Certifying the spin gap of isoindole in the Hubbard model

The molecule is C₈H₇N, with the SMILES c1ccc2c[nH]cc2c1. Its nine heavy atoms, numbered in that order, have one π orbital each, and the 10 bonds are 1–2–…–9, 1–9 and 4–8. The Hamiltonian is H = −t Σ hᵢⱼ + Σ εᵢnᵢ + U Σ nᵢ↑nᵢ↓, where hᵢⱼ = Σσ (c†ᵢσ cⱼσ + h.c.) hops along a bond. Here t = 1 and U = 6, so energies are in units of t. The site energy εᵢ is −4.5 on nitrogen 6, and 0 elsewhere.

For 10 π electrons in this finite lattice model, E(S) is the lowest energy with total spin S. Which spin lies lowest, and by how much?

Bounds are rounded outwards (lower ones down, upper ones up). Gaps and percentages come from the rounded numbers.

The Hückel levels are −4.929, −2.134, −1.228, −1.194, −0.295, 0.516, 1.275, 1.295 and 2.194, so 10 free electrons close a shell below a gap of 0.811. Atom by atom, the frontier orbitals are (0.26, −0.26, −0.34, 0.16, 0.54, 0, −0.54, −0.16, 0.34) at −0.295 and (0.27, 0.27, −0.40, −0.06, 0.49, −0.20, 0.49, −0.06, −0.40) at 0.516. The table has the first four of the five possible spins.

S | multiplets | free electrons | E(S) ≤ (Lanczos vector)
0 | 5,292 | −19.56 | −6.872
1 | 7,560 | −18.75 | −6.584
2 | 2,700 | −16.28 | −5.888
3 | 315 | −13.76 | −4.846

The trial states suggest Δ = E(1) − E(0) ≈ 0.288, but a positive lower bound on Δ needs a lower bound on E(1) above −6.872. We minimize ⟨H⟩ over moments for which ⟨A†B⟩ is a positive semidefinite matrix, and verify the dual solution in interval arithmetic. The sector enters as ⟨A†Z⟩ = 0 for Z = Σnᵢ − 10 and the total Sᶻ − S and S⁺, which annihilate a multiplet's top state. Moments are averaged over the symmetry (1↔2, 3↔9, 4↔8, 5↔7). Rung 0 draws A and B from 1, cᵢσ, nᵢ, nᵢ↑nᵢ↓, cᵢ↑cᵢ↓ and the spins Sᵢ, and each later rung adds a family, all together with adjoints, spin-rotated images and i ↔ j.

rung | added | moments | seconds | E(0) ≥ | E(1) ≥ | Δ ≥ | Δ ≤
0 | – | 146 and 263 | 0.3 | −13.559 | −12.740 | −5.868 | 6.975
1 | nᵢ↓cᵢ↑ on the 9 atoms | 202 and 375 | 0.4 | −7.819 | −7.445 | −0.573 | 1.235
2 | Sᶻᵢcⱼ↑ + S⁻ᵢcⱼ↓ on the 10 bonds | 430 and 850 | 1.6 | −7.249 | −6.931 | −0.059 | 0.665
3 | Sᶻᵢcₖ↑ + S⁻ᵢcₖ↓ on the 13 pairs i, k two bonds apart | 925 and 1970 | 11 | −7.085 | −6.819 | 0.053 | 0.501
4 | three-site density matrices, ρ ⪰ 0 on the 13 connected triples | 1276 and 2800 | 28 | −7.063 | −6.801 | 0.071 | 0.479
5 | S⁺ᵢcⱼ↓ on the 10 bonds | 1315 and 3776 | 70 | −7.063 | −6.782 | 0.090 | 0.479
6 | c†ᵢσ cⱼσ′ and cᵢσ cⱼσ′ on the 10 bonds | 1497 and 4245 | 87 | −7.058 | −6.780 | 0.092 | 0.474

Rung 3 is the first to prove Δ > 0, and the last bracket is 133% as wide as the expected gap. For the other spins, rung 1 without the condition on S⁺ gives E(S) ≥ −6.533 for all S ≥ 2. So the ground state is a singlet, and these bounds put every other spin at least 0.092 higher. The differences of each rung's two lower bounds, 0.374, 0.318, 0.266, 0.262, 0.281 and 0.278 from rung 1 on, are only estimates. At rung 3, a rotation-invariant mixture with only ⟨S²⟩ ≥ 2 has 925 moments and gives E(1) ≥ −7.059, a loss of 0.240. Keeping Sᶻ = 1 but dropping the condition on S⁺ gives −6.821, a loss of 0.002.

Some uncertified moments at rung 6, beside the symmetry-averaged trial states', are:

moment | S = 0, optimum | S = 0, trial | S = 1, optimum | S = 1, trial
⟨Sᶻ₁⟩ | 0.000 | 0.000 | 0.063 | 0.052
⟨Sᶻ₃⟩ | 0.000 | 0.000 | 0.147 | 0.184
⟨Sᶻ₄⟩ | 0.000 | 0.000 | −0.016 | −0.044
⟨Sᶻ₅⟩ | 0.000 | 0.000 | 0.291 | 0.295
⟨Sᶻ₆⟩ | 0.000 | 0.000 | 0.028 | 0.025
⟨h₁₂⟩ | 0.750 | 0.669 | 0.852 | 0.883
⟨h₁₉⟩ | 0.935 | 0.944 | 0.754 | 0.655
⟨h₃₄⟩ | 0.711 | 0.608 | 0.782 | 0.761
⟨h₄₅⟩ | 0.908 | 0.948 | 0.721 | 0.741
⟨h₄₈⟩ | 0.664 | 0.647 | 0.686 | 0.615
⟨h₅₆⟩ | 0.542 | 0.511 | 0.451 | 0.430
electrons per orbital at −0.295 | 1.407 | 1.399 | 1.127 | 1.101
electrons per orbital at 0.516 | 0.583 | 0.610 | 0.858 | 0.900
electrons per orbital at 1.275 | 0.367 | 0.403 | 0.434 | 0.463
electrons per orbital at 1.295 | 0.381 | 0.409 | 0.422 | 0.452